14 particles with the image-screened repulsion 1/r − 1/√(r² + 1) in a periodic 2D cell

14 identical classical particles lie in a periodic cell of area 14, which is a square. They and their images interact by v(r) = 1/r − 1/√(r² + 1). Enclose e₀, the least value of the energy per particle e.

Bounds, including those on the frustration, are rounded outwards (lower ones down, upper ones up). Gaps come from the printed bounds.

The edges are 3.742, 3.742, and the wave exp(2πik·x) with indices (n₁ n₂) has k² = q/14, where q = n₁² + n₂². Take Ewald's split v = s + w with s = ∫ exp(−τr²) (1 − exp(−τ)) dτ/√(πτ) over τ > π, and let a hat denote the Fourier transform. Then e = b + ½ Σ s(r) + ½ Σ m ŵ(k). The first sum is over a particle's partners and images, averaged over particles, and the second over k ≠ 0, with m = |Σ exp(2πik·x)|²/196. The constant is b = [ŵ(0) − w(0)]/2 = 1.64042. Both sums are nonnegative, so e₀ ≥ 1.6404.

A Bravais lattice fits if its reciprocal basis has integer indices with determinant ±14. The best found are:
basis | q | first three r (partners) | ½ Σ s | ½ Σ m ŵ | e, at most
(3 −2) (1 4) | 13, 17 | 0.964 (2), 1.102 (2), 1.195 (2) | 0.0233 | 0.0217 | 1.6855
(1 3) (4 −2) | 10, 20 | 0.845 (2), 1.195 (2), 1.363 (2) | 0.04235 | 0.03876 | 1.7216
(2 −2) (3 4) | 8, 25 | 0.756 (2), 1.336 (2), 1.439 (2) | 0.076 | 0.069 | 1.786
(1 2) (6 −2) | 5, 40 | 0.598 (2), 1.195 (2), 1.69 (2) | 0.224 | 0.191 | 2.056
None of 304 numerical descents beats the first.

Following Delsarte and Yudin, move a function g(x) = Σ g_k cos(2πk·x)/14 from the first sum to the second. Both stay nonnegative if g lies below s summed over images and g_k ≥ −ŵ(k), and the bound rises by [g₀ − g(0)]/2. Linear programs find g, and Taylor bounds on boxes prove the inequality. Gaps are relative to the 0.0451 between b and the upper bound. Unused waves have g_k = 0, so their ½ Σ m ŵ is dropped, which is listed for the best trial on the same scale. The relaxed (dual) optimum can give an unused wave an impossible m ≤ −0.002, and the first with k² < 5.5 is named.
q up to | waves | lower bound | gap | dropped | violated | seconds
4 | 12 | 1.6445 | 91% | 48% | m(2 1) = −0.28 | 0.08
9 | 28 | 1.6576 | 62% | 48% | m(3 1) = −0.17 | 0.2
13 | 44 | 1.6629 | 50% | 15% | m(4 2) = −0.15 | 0.1
29 | 96 | 1.6793 | 14% | under 0.1% | m(4 4) = −0.021 | 0.2
45 | 144 | 1.6796 | 13% | under 0.1% | m(8 1) = −0.056 | 0.2
68 | 220 | 1.6797 | 13% | under 0.1% | m(7 5) = −0.052 | 0.1
So 1.6797 ≤ e₀ ≤ 1.6855.

Some waves of the best certificate, with m averaged over those related by symmetry (uncertified; 0 means zero within the solvers' tolerance):
indices | number | q | k | ŵ | ŵ + g_k | m, relaxed | m, trial
(1 0) | 4 | 1 | 0.267 | 1.19 | 1.20 | 0 | 0
(1 1) | 4 | 2 | 0.378 | 0.669 | 0.662 | 0 | 0
(2 0) | 4 | 4 | 0.535 | 0.277 | 0.255 | 0 | 0
(2 1) | 8 | 5 | 0.598 | 0.189 | 0.163 | 0 | 0
(2 2) | 4 | 8 | 0.756 | 0.0677 | 0.0394 | 0 | 0
(3 0) | 4 | 9 | 0.802 | 0.0493 | 0.0246 | 0 | 0
(3 1) | 8 | 10 | 0.845 | 0.0361 | 0.0122 | 0 | 0
(3 2) | 8 | 13 | 0.964 | 0.0148 | 0 | 0.13 | 0.25
(4 0) | 4 | 16 | 1.069 | 0.00632 | 0 | 0.099 | 0
(4 1) | 8 | 17 | 1.102 | 0.00479 | 0 | 0.40 | 0.25
(3 3) | 4 | 18 | 1.134 | 0.00364 | 0 | 0.38 | 0
(4 2) | 8 | 20 | 1.195 | 0.00212 | 0.00030 | 0 | 0.25
Over all waves, and from unrounded values, the trial's ½ Σ (ŵ + g_k) m is 7% of the gap, with 5% from (4 2), and its pairs' s − g is the rest.

The infinite triangular crystal has e = 1.677798. This cell provably frustrates it, by between 0.0019 and 0.0078 per particle.